A particle in a heptomino

A · · ·
B C D ·
E · F G

A to G are unit squares. Bound the lowest eigenvalue λ of the continuum −∇² in the lettered region, with ψ = 0 on its walls. How is the kinetic energy shared between the directions?

Bounds, including the ranges in percent, are rounded outwards (lower ones down, upper ones up). Gaps and those ranges come from the printed bounds.

Enlarging the region lowers λ, so the enclosing 4×3 box gives λ ≥ π²(1/16 + 1/9) ≥ 1.713. Rounding it into a disc of the same area 7 also lowers it (Faber–Krahn), so λ ≥ 2.4048²π/7 ≥ 2.595. Along a wall-to-wall chord of length ℓ, the kinetic energy is at least π²/ℓ² per unit probability. Summed over the axis-parallel chords through a point, 1/ℓ² is 1/9 + 1/9 = 2/9 in B; 1/9 + 1/4 = 13/36 in D; 1/4 + 1/4 = 1/2 in F; 1/9 + 1 = 10/9 in A, C and E; 1/4 + 1 = 5/4 in G. So λ ≥ 2π²/9 ≥ 2.193.

The inscribed 1×3 rectangle ABE gives λ ≤ 10π²/9 ≤ 10.97. A better trial state mixes the normalized ground states of four rectangles, each extended by zero: u₁ on ABE (1×3, level 10.97), u₂ on BCD (3×1, level 10.97), u₃ on DF (1×2, level 12.34) and u₄ on FG (2×1, level 12.34). Where they overlap, (∫uᵢuⱼ, ∫∇uᵢ·∇uⱼ) is (0.256, 0.563) for u₁u₂; (0.214, 0.767) for u₂u₃; (0.360, 1.78) for u₃u₄. These are rounded to the safe side, and ψ = 9u₁ + 10u₂ + 4u₃ + 2u₄ has ∫ψ² ≥ 269.96 and ∫|∇ψ|² ≤ 2423.55, so λ ≤ 8.978.

Hersch's method gives each shared edge its own number p, and adds p∫ψ² over that edge to the energy on one side and −p∫ψ² on the other, which changes nothing in total. Each square then separates into intervals with these Robin coefficients at their ends (∞ at walls), and λ is at least the lowest square's level. The table gives each interval's two coefficients and its ground state, with rounded constants and coordinates measured within the square, and adds up the exact levels, each rounded down.

square | x ends: ground state | y ends: ground state | level ≥
A | (∞, ∞): sin(πx) | (−1.8, ∞): sinh(1.68(1−y)) | 9.86 − 2.82 = 7.04
B | (∞, 1.2): sin(2.09x) | (1.8, 1.8): cos(1.65y − 0.83) | 4.37 + 2.73 = 7.10
C | (−1.2, −1.1): cosh(1.68(1−x) − 0.78) | (∞, ∞): sin(πy) | −2.83 + 9.86 = 7.03
D | (1.1, ∞): sin(2.06(1−x)) | (0.2, ∞): sin(1.69(1−y)) | 4.24 + 2.85 = 7.09
E | (∞, ∞): sin(πx) | (∞, −1.8): sinh(1.68y) | 9.86 − 2.82 = 7.04
F | (∞, 1.8): sin(2.25x) | (∞, −0.2): sin(1.43y) | 5.04 + 2.05 = 7.09
G | (−1.8, ∞): sinh(1.68(1−x)) | (∞, ∞): sin(πy) | −2.82 + 9.86 = 7.04

Hence λ ≥ 7.03, set by C. Subdividing tightens this. Each row below uses the optimal p on its grid for the lower bound, and Rayleigh–Ritz with piecewise biquadratic functions for the upper one. Graded parts grow as 1:3:5:… from both ends.

parts per side | numbers p | functions | lower | upper | gap/upper | time
1 | 6 | 13 | 7.08 | 8.23 | 14% | 7 ms
2 equal | 40 | 81 | 7.37 | 8.08 | 8.8% | 10 ms
4 equal | 192 | 385 | 7.66 | 8.01 | 4.4% | 30 ms
8 equal | 832 | 1665 | 7.82 | 7.98 | 2.0% | 80 ms
8 graded | 832 | 1665 | 7.892 | 7.964 | 0.90% | 80 ms
16 graded | 3456 | 6913 | 7.940 | 7.962 | 0.28% | 0.3 s

The certificate's 7.03 closes 83% of the gap between Faber–Krahn's 2.595 and the upper bound 7.962.

Let T be the ground state's kinetic energy along the x axis. Multiplying that term by t is the same as dividing lengths along the axis by √t, and the new level is at most 7.962 + (t − 1)T.

t | lower | upper | hence
0.25 | 3.2682 | 3.2757 | T ≤ 6.26
0.64 | 6.066 | 6.089 | T ≤ 5.27
0.81 | 7.046 | 7.076 | T ≤ 4.83
1.21 | 8.667 | 8.707 | T ≥ 3.35
1.44 | 9.299 | 9.341 | T ≥ 3.03
4 | 13.272 | 13.304 | T ≥ 1.77

With 7.940 ≤ λ ≤ 7.962, T is 42% to 61% of λ along x (the best trial state has 51.1%).